The spectral gap from a supersymmetric partner

(a) On the line let W = −e^(−2x) + (1/4)e^x and H₋ = −d²/dx² + W² − W′. Its gap Δ is the slowest relaxation rate of the diffusion dX = −2W(X)dt + √2·dB. Bound Δ.
(b) As in (a), with W = −e^(−2x) + (1/2)e^x.

Bounds are rounded outwards (lower ones down, upper ones up). Percentages come from the rounded numbers as printed.

(a) With Q = d/dx + W, H₋ = Q†Q annihilates the normalizable exp(−∫W). QQ† has the same spectrum without that zero, so Δ is the lowest level of H = QQ† = −d²/dx² + V, with V = W² + W′. Put y = e^(−x) > 0, so that y′ = −y and V = y⁴ + 2y² − y/2 + 1/(4y) + 1/(16y²).

As H = H₋ + 2W′ and
  y(2W′ − 15/8) = 4y³ − 15y/8 + 1/2 = (y − 2/5)²(4y + 997/320) + (27/320)(y − 2/15)² ≥ 0
the Bakry–Émery bound is Δ ≥ 15/8 = 1.875.

For real w(x), integrating ‖ψ′ + wψ‖² by parts gives H = A†A + U, with A = d/dx + w and U = V + w′ − w². As A†A ≥ 0, Δ ≥ inf U, and a number lies under U if the difference can be written with no negative term.

With w = by + a, U = y⁴ + (2 − b²)y² − (2ab + b + 1/2)y − a² + 1/(4y) + 1/(16y²), and inf U is largest near a = 1.25 and b = −3.06. For w = 5/4 − 3y,
  w′ = 3y and w² = 9y² − 15y/2 + 25/16
  U = y⁴ − 7y² + 10y − 25/16 + 1/(4y) + 1/(16y²)
  y²(U − 37/16) = y⁶ − 7y⁴ + 10y³ − 31y²/8 + y/4 + 1/16 = (y − 1/3)²[(y − 4/3)²(y² + 10y/3 + 2/9) + 2y²/9 + 4y/27] + (31/252)(y − 7/18)² + y²/504 ≥ 0
so Δ ≥ 37/16 > 2.312.

With w = ky + b + a/y, U = y⁴ + (2 − k²)y² − (2bk + k + 1/2)y − 2ak − b² + (−2ab + a + 1/4)/y + (1/16 − a²)/y², and inf U is largest near a = 0.250, b = 0.550 and k = −2.47. For w = −5y/2 + 17/30 + 1/(4y),
  w′ = 5y/2 + 1/(4y) and w² = 25y²/4 − 17y/6 − 209/225 + 17/(60y) + 1/(16y²)
  U = y⁴ − 17y²/4 + 29y/6 + 209/225 + 13/(60y)
  y(U − 68/25) = y⁵ − 17y³/4 + 29y²/6 − 403y/225 + 13/60 = (y − 3/10)²[y(y − 1)² + (13/5)(y − 249/260)² + 521/78000] + 17y/9000 + 217/150000 ≥ 0
so Δ ≥ 68/25 = 2.72.

No orthogonality is needed for an upper bound on the partner. Take ψ = φ = y² e^(−4y), so that ψ′/φ = 4y − 2. Averaging over the normalized φ², ⟨yⁿ⁺¹⟩/⟨yⁿ⟩ = (n + 4)/8, so ⟨1/y²⟩ = 32/3, ⟨1/y⟩ = 8/3, ⟨y⟩ = 1/2, ⟨y²⟩ = 5/16 and ⟨y⁴⟩ = 105/512. Then
  kinetic = ⟨16y² − 16y + 4⟩ = 5 − 8 + 4 = 1
  potential = ⟨y⁴ + 2y² − y/2 + 1/(4y) + 1/(16y²)⟩ = 105/512 + 5/8 − 1/4 + 2/3 + 2/3 = 2939/1536
and Δ ≤ 1 + 2939/1536 = 4475/1536 < 2.914.

So 2.720 ≤ Δ ≤ 2.914, a gap of 6.9% of Δ itself. Numerically (uncertified) Δ ≈ 2.7926. On the same scale the lower bounds 1.875, 2.312 and 2.720 miss it by 33%, 17% and 2.6%, and the upper by 4.3%.

(b) Put y = e^(−x) > 0, so that y′ = −y and V = y⁴ + 2y² − y + 1/(2y) + 1/(4y²).

As H = H₋ + 2W′ and
  y(2W′ − 3) = 4y³ − 3y + 1 = (y − 1/2)²(4y + 4) ≥ 0
the Bakry–Émery bound is Δ ≥ 3.

With w = by + a, U = y⁴ + (2 − b²)y² − (2ab + b + 1)y − a² + 1/(2y) + 1/(4y²), and inf U is largest near a = 1.92 and b = −3.38. For w = 9/5 − 16y/5,
  w′ = 16y/5 and w² = 256y²/25 − 288y/25 + 81/25
  U = y⁴ − 206y²/25 + 343y/25 − 81/25 + 1/(2y) + 1/(4y²)
  y²(U − 289/80) = y⁶ − 206y⁴/25 + 343y³/25 − 2741y²/400 + y/2 + 1/4 = (y − 1/2)²[(y − 4/3)²(y² + 11y/3 + 51/100) + 1109y/1350 + 7/75] + y/200 ≥ 0
so Δ ≥ 289/80 > 3.612.

With w = ky + b + a/y, U = y⁴ + (2 − k²)y² − (2bk + k + 1)y − 2ak − b² + (−2ab + a + 1/2)/y + (1/4 − a²)/y², and inf U is largest near a = 0.492, b = 0.744 and k = −2.54. For w = −101y/40 + 29/40 + 1/(2y),
  w′ = 101y/40 + 1/(2y) and w² = 10201y²/1600 − 2929y/800 − 3199/1600 + 29/(40y) + 1/(4y²)
  U = y⁴ − 7001y²/1600 + 4149y/800 + 3199/1600 + 11/(40y)
  y(U − 407/100) = y⁵ − 7001y³/1600 + 4149y²/800 − 3313y/1600 + 11/40 = (y − 1/3)²[y(y − 1)² + (8/3)(y − 19/20)² + 39y/1600 + 23/8600] + (3703/464400)(y − 22/23)² ≥ 0
so Δ ≥ 407/100 = 4.07.

Take ψ = φ = y³ e^(−9y/2), so that ψ′/φ = 9y/2 − 3. Averaging over the normalized φ², ⟨yⁿ⁺¹⟩/⟨yⁿ⟩ = (n + 6)/9, so ⟨1/y²⟩ = 81/20, ⟨1/y⟩ = 9/5, ⟨y⟩ = 2/3, ⟨y²⟩ = 14/27 and ⟨y⁴⟩ = 112/243. Then
  kinetic = ⟨81y²/4 − 27y + 9⟩ = 21/2 − 18 + 9 = 3/2
  potential = ⟨y⁴ + 2y² − y + 1/(2y) + 1/(4y²)⟩ = 112/243 + 28/27 − 2/3 + 9/10 + 81/80 = 53339/19440
and Δ ≤ 3/2 + 53339/19440 = 82499/19440 < 4.244.

So 4.070 ≤ Δ ≤ 4.244, a gap of 4.2% of Δ itself. Numerically (uncertified) Δ ≈ 4.1607. On the same scale the lower bounds 3.000, 3.612 and 4.070 miss it by 28%, 13% and 2.2%, and the upper by 2.0%.